Completing the square for HeH₄⁵⁺ as a piece of the diamond lattice

Nuclei 1–5, of charges 1, 1, 2, 1, 1, are fixed at (0,2,1), (1,1,0), (2,0,1), (3,1,2) and (4,2,1), in units of 1.2/√3. An electron in ℝ³, at distances r₁, …, r₅ from them, has H = −½Δ − 1/r₁ − 1/r₂ − 2/r₃ − 1/r₄ − 1/r₅ in atomic units. We bound its ground energy E from below by an inequality that holds point by point.

Bounds are rounded outwards (lower ones down, upper ones up). Gaps, and the percentages of them closed, come from the printed numbers.

For any real vector field F, ‖∇ψ + Fψ‖² ≥ 0 shows that E is at least the infimum of W = V + ½div F − ½|F|², V being H's potential. With unit vectors uᵢ pointing away from the nuclei, div uᵢ = 2/rᵢ. So F = u₁ + u₂ + 2u₃ + u₄ + u₅ cancels V exactly, but reaches |F| = 6 far away and proves only E ≥ −18.

The point group C₂ makes the sites within {1,5} and {2,4} equivalent. The distances are
site | to 1 | to 2 | to 3 | to 4 | to 5
1 | 0 | 1.2 | 1.96 | 2.30 | 2.77
2 | 1.2 | 0 | 1.2 | 1.96 | 2.30
3 | 1.96 | 1.2 | 0 | 1.2 | 1.96

Keep those cusps but let F = Σ fᵢuᵢ weaken with tᵢ = rᵢ/(rᵢ + 1.5). Then V + ½div F = Σ [(fᵢ − Zᵢ)/rᵢ + ½uᵢ·∇fᵢ], Zᵢ being the charges. Tuning the coefficients, and then searching among round ones nearby, gives
f₁ = 1 − 0.3t₁ − 1.2t₁² + 1.9t₁t₂ + 0.4t₁t₃ − 1.1t₁t₄ + t₁t₅,
f₂ = 1 − 3.2t₂ − 5.3t₂² + 1.5t₂t₁ + t₂t₃ + 2.3t₂t₄ − 1.2t₂t₅,
f₃ = 2 − 2.1t₃ − 1.3t₃² + 1.1t₃(t₁+t₅) + 3.3t₃(t₂+t₄),
and the others by symmetry. Far away every t is 1, so Σ fᵢ = 2×1.7 + 2×(−3.9) + 7.4 = 3 and W = −4.5. At some nearer points, in floating point, with W from the two rounded columns before it:
point | all tᵢ | all fᵢ | V + ½div F | ½F² | W
centroid | 0.50 0.40 0.36 0.40 0.50 | 1.03 −0.54 2.41 −0.54 1.03 | −3.946 | 1.117 | −5.063
midway 1–2 | 0.29 0.29 0.50 0.58 0.62 | 1.03 0.08 2.55 −1.60 1.14 | −3.389 | 0.889 | −4.278
midway 2–3 | 0.50 0.29 0.29 0.50 0.58 | 0.89 0.08 2.38 −1.33 1.15 | −3.803 | 0.713 | −4.516
midway 1–3 | 0.40 0.32 0.40 0.51 0.59 | 1.01 −0.08 2.47 −1.21 1.09 | −3.739 | 0.831 | −4.570
midway 2–4 | 0.51 0.40 0.32 0.40 0.51 | 1.02 −0.55 2.38 −0.55 1.02 | −3.991 | 1.082 | −5.073
At a nucleus W stays finite, but can depend on the direction of approach: −3.74 ± 1.19 at 1, −4.48 ± 0.50 at 2 and −4.52 ± 0.29 at 3. The lowest value that a search finds is −5.074, at the distances 1.9, 1.4, 0.48, 1.2, 2.2 from the nuclei. Points prove nothing between them, so interval arithmetic covers space, up to symmetry, with about 200000 boxes, and proves W ≥ −5.08 in all of them and beyond. Hence E ≥ −5.08.

W is concave in the coefficients, so tuning them is a convex problem. The proved floors below come from unrounded coefficients, tuned with a penalty on their size and a margin far away to spare boxes; the last column is the optimum without those, on sample points and uncertified. If ten million boxes give no proof, the penalty is raised, and the table counts only the last try. Gaps are measured from the top of −4.801 ≤ E ≤ −4.776, which 11 Sturmian shells give in 1.7 s.
terms in fᵢ | coefficients | E ≥ | gap/(−E) | boxes | time | optimum
tᵢ | 3 | −6.91 | 45% | 4000 | 1.0 s | −6.88
up to tᵢ² | 6 | −6.52 | 37% | 60000 | 0.5 s | −6.45
up to tᵢ⁴ | 12 | −5.45 | 14% | 60000 | 0.7 s | −5.33
up to tᵢ², tᵢtⱼ | 16 | −5.07 | 6.2% | 400000 | 3.8 s | −5.05
up to tᵢ³, tᵢtⱼ | 19 | −4.94 | 3.4% | 500000 | 4.7 s | −4.93
up to tᵢ⁴, tᵢtⱼ, tᵢ²tⱼ, tᵢtⱼ² | 42 | −4.827 | 1.1% | 3000000 | 22 s | −4.815

From the optimum −6.45, two more powers of tᵢ close 67% of the gap, and the products tᵢtⱼ instead close 84%. Leaving out one product and its symmetric partners widens the fourth row's optimal gap by under a fifth for t₁t₂ (1.2 apart), t₁t₃ (1.96 apart), t₁t₄ (2.30 apart), t₁t₅ (2.77 apart), t₂t₃ (1.2 apart) or t₂t₄ (1.96 apart).